The monomer–dimer gas on a three-dimensional net with coordination 2, 4, 5 and 6

The infinite net has sites A to E in each cell (r₁,r₂,r₃). The bonds are A–A(0,0,1), A–C, A–C(0,−1,0), A–D, B–D(1,−1,0), B–E, C–C(0,0,1), C–E, C–E(0,−1,0), D–D(0,0,1), E–E(0,0,1) and their translates, where a bare letter means cell 0. Dimers cover bonds, no two sharing a site, with activity z = 1/2. Bound the pressure p = lim (ln Z)/N per site.

Bounds are rounded outwards (lower ones down, upper ones up). Gaps and percentages come from the printed numbers.

By Heilmann–Lieb the matching polynomial's roots are real, with squares x ≤ 4(6 − 1) = 20. So p is the mean of g(x) = ½ ln(1 + (1/2)x), whose derivatives alternate in sign. By Godsil, ⟨xᵏ⟩ counts closed walks of length 2k on the tree of self-avoiding paths.

From A, the paths of 1, 2, … steps number 5, 21, 85, 314, 1168, and the closed walks of 2, 4, … steps 5, 5² + 2×4 + 2×5 + 3 = 46, 5³ + 2×5×21 + 2×4² + 2×5² + 3² + 85 = 511, then 6239 and 80668.
From B, the paths of 1, 2, … steps number 2, 7, 28, 108, 424, and the closed walks of 2, 4, … steps 2, 2² + 3 + 4 = 11, 2³ + 2×2×7 + 3² + 4² + 28 = 89, then 880 and 9859.
From C, the paths of 1, 2, … steps number 6, 26, 102, 378, 1414, and the closed walks of 2, 4, … steps 6, 6² + 4×4 + 2×5 = 62, 6³ + 2×6×26 + 4×4² + 2×5² + 102 = 744, then 9582 and 128664.
From D, the paths of 1, 2, … steps number 4, 11, 38, 152, 608, and the closed walks of 2, 4, … steps 4, 4² + 4 + 1 + 2×3 = 27, 4³ + 2×4×11 + 4² + 1² + 2×3² + 38 = 225, then 2158 and 23051.
From E, the paths of 1, 2, … steps number 5, 19, 77, 300, 1136, and the closed walks of 2, 4, … steps 5, 5² + 1 + 2×5 + 2×4 = 44, 5³ + 2×5×19 + 1² + 2×5² + 2×4² + 77 = 475, then 5715 and 73410.
With six rings of 4 bonds per cell, the mean first departs from that on the tree of all non-reversing paths at k = 4: 24622/5 − 8×6/5 = 24574/5.

For k = 0, 1, …, the moments mₖ = ⟨xᵏ⟩ begin 1, 22/5, 38, 2044/5, 24574/5, 315652/5, 846428, 58436876/5. The means of (20 − x)xᵏ begin 78/5, 50, 1756/5, 16306/5, 175828/5, 416180.

A Gauss, Radau or Lobatto rule replaces the spectrum by a few weighted nodes with the same moments up to order K, fixing none, one or both ends of x's range as nodes. The others are the roots of a polynomial that is orthogonal under the weight which vanishes at those ends. The rule integrates a Hermite interpolant of g, whose remainder has one sign, so rules with a node at 0 give lower bounds and the others upper bounds.
K = 1: Lobatto gives (39/50) g(0) + (11/50) g(20), so p ≥ 0.263.
   Gauss gives g(22/5), so p ≤ 0.582.
K = 2: Radau gives (233/475) g(0) + (242/475) g(95/11), so p ≥ 0.425.
   Radau gives 0.9289 g(125/39) + (233/3275) g(20) ≈ 0.4442 + 0.0853, so p ≤ 0.530.
K = 3: Lobatto gives 0.4241 g(0) + 0.5486 g(878/125) + 0.02734 g(20) ≈ 0 + 0.413 + 0.033, so p ≥ 0.446.
   Gauss, from the roots of 233x² − 3020x + 4434, gives 0.7171 g(1.688) + 0.2829 g(11.27) ≈ 0.2194 + 0.2677, so p ≤ 0.488.
K = 4: Radau, from the roots of 739x² − 12689x + 40927, gives 0.3220 g(0) + 0.5050 g(4.304) + 0.1730 g(12.87) ≈ 0 + 0.2899 + 0.1735, so p ≥ 0.463.
   Radau, from the roots of 18617x² − 208217x + 248241, gives 0.6542 g(1.357) + 0.33462 g(9.8274) + 0.01120 g(20) ≈ 0.1694 + 0.2974 + 0.0134, so p ≤ 0.481.
K = 5: Lobatto, from the roots of 82747x² − 1276972x + 3572361, gives 0.2931 g(0) + 0.48845 g(3.6706) + 0.213867 g(11.7617) + 0.004583 g(20) ≈ 0 + 0.2545 + 0.2062 + 0.0055, so p ≥ 0.4662.
   Gauss, from the roots of 65887x³ − 1399422x² + 7123991x − 5102130, gives 0.5270 g(0.8536) + 0.3565 g(6.563) + 0.1165 g(13.82) ≈ 0.0937 + 0.2592 + 0.1205, so p ≤ 0.4734.
K = 6: Radau, from the roots of 170071x³ − 4266111x² + 29615738x − 49381095, gives 0.2361 g(0) + 0.41957 g(2.4440) + 0.25777 g(8.2639) + 0.08656 g(14.38) ≈ 0 + 0.16749 + 0.21079 + 0.09101, so p ≥ 0.4692.
   Radau, from the roots of 3490163x³ − 68639493x² + 315963274x − 197057265, gives 0.492575 g(0.737354) + 0.3615797 g(5.858142) + 0.14407522 g(13.071062) + 0.0017698 g(20) ≈ 0.0772960 + 0.2473934 + 0.1454893 + 0.0021219, so p ≤ 0.4724.

Gaps are relative to the last row's midpoint, p ≈ 0.471, and some odd K are skipped.
K | p ≥ | p ≤ | gap/p
6 | 0.4692 | 0.4724 | 0.68%
7 | 0.4697 | 0.4712 | 0.32%
8 | 0.47030 | 0.47091 | 0.13%
10 | 0.47051 | 0.47064 | 0.028%
12 | 0.470550 | 0.470577 | 0.0057%
13 | 0.470554 | 0.470567 | 0.0028%
These rules and 13 exact moments took 6 s. The Mayer series begins 11/10 − 19/8 + 511/60 − 12287/320 ≈ −31.16, with growing terms. At K = 8, knowing only x ≤ 40 gives p ≤ 0.47101, and having no ceiling p ≤ 0.47111, which multiply the gap by 1.2 and 1.3.

The covered share of the sites is ρ = ⟨zx/(1 + zx)⟩. Its derivatives in x alternate too, and the rules without the top node are Padé approximants. These are the first few.
ρ ≤ 22z/(5 + 22z) = 0.6875
ρ ≥ 242z/(55 + 475z) ≥ 0.4136
ρ ≤ (5126z + 22170z²)/(1165 + 15100z + 22170z²) ≤ 0.5686
ρ ≥ (16258z + 138748z²)/(3695 + 63445z + 204635z²) ≥ 0.4945
ρ ≤ (1449514z + 18268754z² + 25510650z³)/(329435 + 6997110z + 35619955z² + 25510650z³) ≤ 0.5327
K = 13 gives 0.52058 ≤ ρ ≤ 0.52071. The Bethe approximation, which ignores rings, gives p ≈ 0.47032, and that lies 0.050% of p below the lower bound.